Glauber dynamics of the Ising ferromagnet in a field on the Shastry–Sutherland lattice

Every site of the Shastry–Sutherland lattice (each site has 4 axial bonds and 1 diagonal bond) has a spin + or −. A configuration's weight has a factor 5/3 per axial bond with equal spins, 4/3 per diagonal bond with equal spins and 3 per +. At rate 1 each site is redrawn given the rest. Bound the generator's least nonzero decay rate Δ, for all large periodic systems whose sides are multiples of 6 cells.

All bounds and ranges are rounded outwards (lower limits down, upper ones up). The percentage width comes from the printed bounds.

Dobrushin's bound. A one-site difference between two coupled copies heals at rate 1. It spreads to a neighbour no faster than its influence, the total variation by which it changes that neighbour's law. So Δ ≥ 1 − Σ influence. Throughout, outside neighbours are treated as independent, even if shared or adjacent, which only adds cases. A site's law, as one neighbour (the partner) changes, with one row for each value of its odds:
other neighbours | odds +:− without the partner | P(+) if the partner is +, − | influence (decimals rounded up)
axial bond:
axial +++, diagonal + | 500:27 | 2500/2581, 100/109 | 0.0512
axial +++, diagonal − | 125:12 | 625/661, 25/29 | 0.0835
axial ++−, diagonal + | 20:3 | 100/109, 4/5 | 64/545
axial ++−, diagonal − | 15:4 | 25/29, 9/13 | 64/377
axial +−−, diagonal + | 12:5 | 4/5, 36/61 | 64/305
axial +−−, diagonal − | 27:20 | 9/13, 81/181 | 576/2353
axial −−−, diagonal + | 108:125 | 36/61, 324/949 | 0.2488
axial −−−, diagonal − | 243:500 | 81/181, 729/3229 | 0.2218
diagonal bond:
axial ++++ | 625:27 | 2500/2581, 625/661 | 0.0231
axial +++− | 25:3 | 100/109, 25/29 | 175/3161
axial ++−− | 3:1 | 4/5, 9/13 | 7/65
axial +−−− | 27:25 | 36/61, 81/181 | 0.1427
axial −−−− | 243:625 | 324/949, 729/3229 | 0.1157
With the largest influences rounded up, 1 − (4·0.2488 + 1·0.1427) is about −0.14, so it fails.

Pairs. Minus the generator is a sum H of projectors hₓ = 1 − (conditional average over site x), which commute unless adjacent, so H² ≥ H + Σ{h,h′} over bonds. Also {h,h′} ≥ −c(h + h′), with c the two sites' maximal correlation given the rest. The largest distinct values:
bond | their odds without each other | joint weights | c²
axial | 108:125, 108:125 | [[11664,8100], [8100,15625]] | 0.0619
diagonal | 27:25, 27:25 | [[2916,2025], [2025,2500]] | 3189375²/(4941·4525·4941·4525) = 0.02035
So the largest c on each bond equals the largest influence, and this gains nothing on Dobrushin.

The coefficient of h may depend on the other sites, which h leaves alone. An exact check shows {h,h′} + ah + a′h′ ≥ 0 with these a, listed by the site's odds without its partner, for partner +, −:
axial bond: 500:27 → 0.205, −0.021; 125:12 → 0.21, −0.002; 243:500 → 0.441, 0.199; 20:3 → 0.267, 0.007; 27:20 → 0.368, 0.119; 108:125 → 0.425, 0.136; 15:4 → 0.279, 0.042; 12:5 → 0.343, 0.057
diagonal bond: 625:27 → 0.026, 0.005; 25:3 → 0.065, 0.012; 27:25 → 0.249, 0.048; 243:625 → 0.303, 0.05; 3:1 → 0.147, 0.025
Over its bonds, a site's a add up, for example, to −0.021 + 3·0.267 + 0.065 = 0.845 amid axial +++−, diagonal +; 2·0.007 + 2·0.343 + 0.147 = 0.847 amid axial ++−−, diagonal +; −0.002 + 3·0.279 + 0.012 = 0.847 amid axial +++−, diagonal −; 2·0.368 + 2·0.042 + 0.025 = 0.845 amid axial ++−−, diagonal −; 0.425 + 3·0.057 + 0.249 = 0.845 amid axial +−−−, diagonal +; 0.441 + 3·0.119 + 0.048 = 0.846 amid axial +−−−, diagonal −; 4·0.136 + 0.303 = 0.847 amid axial −−−−, diagonal +. The largest possible sum is 0.847, so Δ ≥ 0.153.

Clusters. A semidefinite program shares the products in H² among the bonds and the connected sets of k sites, so that each set's Σb{h,h′} + Σah is ≥ 0 for every boundary. Then Δ ≥ 1 − Σa, summed over the sets that contain a site.
k | shapes | boundary cases | Δ ≥ (each a constant) | Δ ≥ (each a depends on the neighbours) | unknowns in the latter | seconds
2 | 2 | 51 | fails (≈ −0.14) | 0.156 | 26 | 0.03
3 | 3 | 487 | fails (≈ −0.062) | 0.239 | 143 | 0.8
Without the positive products of non-neighbours, k = 3 gives 0.199.

Upper bound. Δ ≤ ⟨H²⟩/⟨H⟩ for any test function. Take Σεₓuₓ, with u = 1, −1 on +, − and ε of one sign. With dₓ = hₓuₓ, the ratio is 1 + 2Σ_bonds Re(ε*ε′)⟨dd′⟩/Σ_sites |ε|²⟨d²⟩. Each average lies between its extremes over all boundary conditions of a surrounding patch:
patch | ⟨d²⟩ | ⟨dd′⟩ axial | ⟨dd′⟩ diagonal | Δ ≤
9 sites (0.02 s) | 0.154 to 0.451 | −0.0851 to −0.0096 | −0.0559 to −0.0048 | 0.905
14 sites (0.04 s) | 0.156 to 0.3 | −0.0394 to −0.0099 | −0.022 to −0.005 | 0.852
20 sites (1 s) | 0.158 to 0.203 | −0.0199 to −0.0101 | −0.0101 to −0.0051 | 0.776
Per cell, the last is 1 + (−16·0.0101 − 4·0.0051)/(4·0.203). So 0.239 ≤ Δ ≤ 0.776, a width of 69% of the upper bound.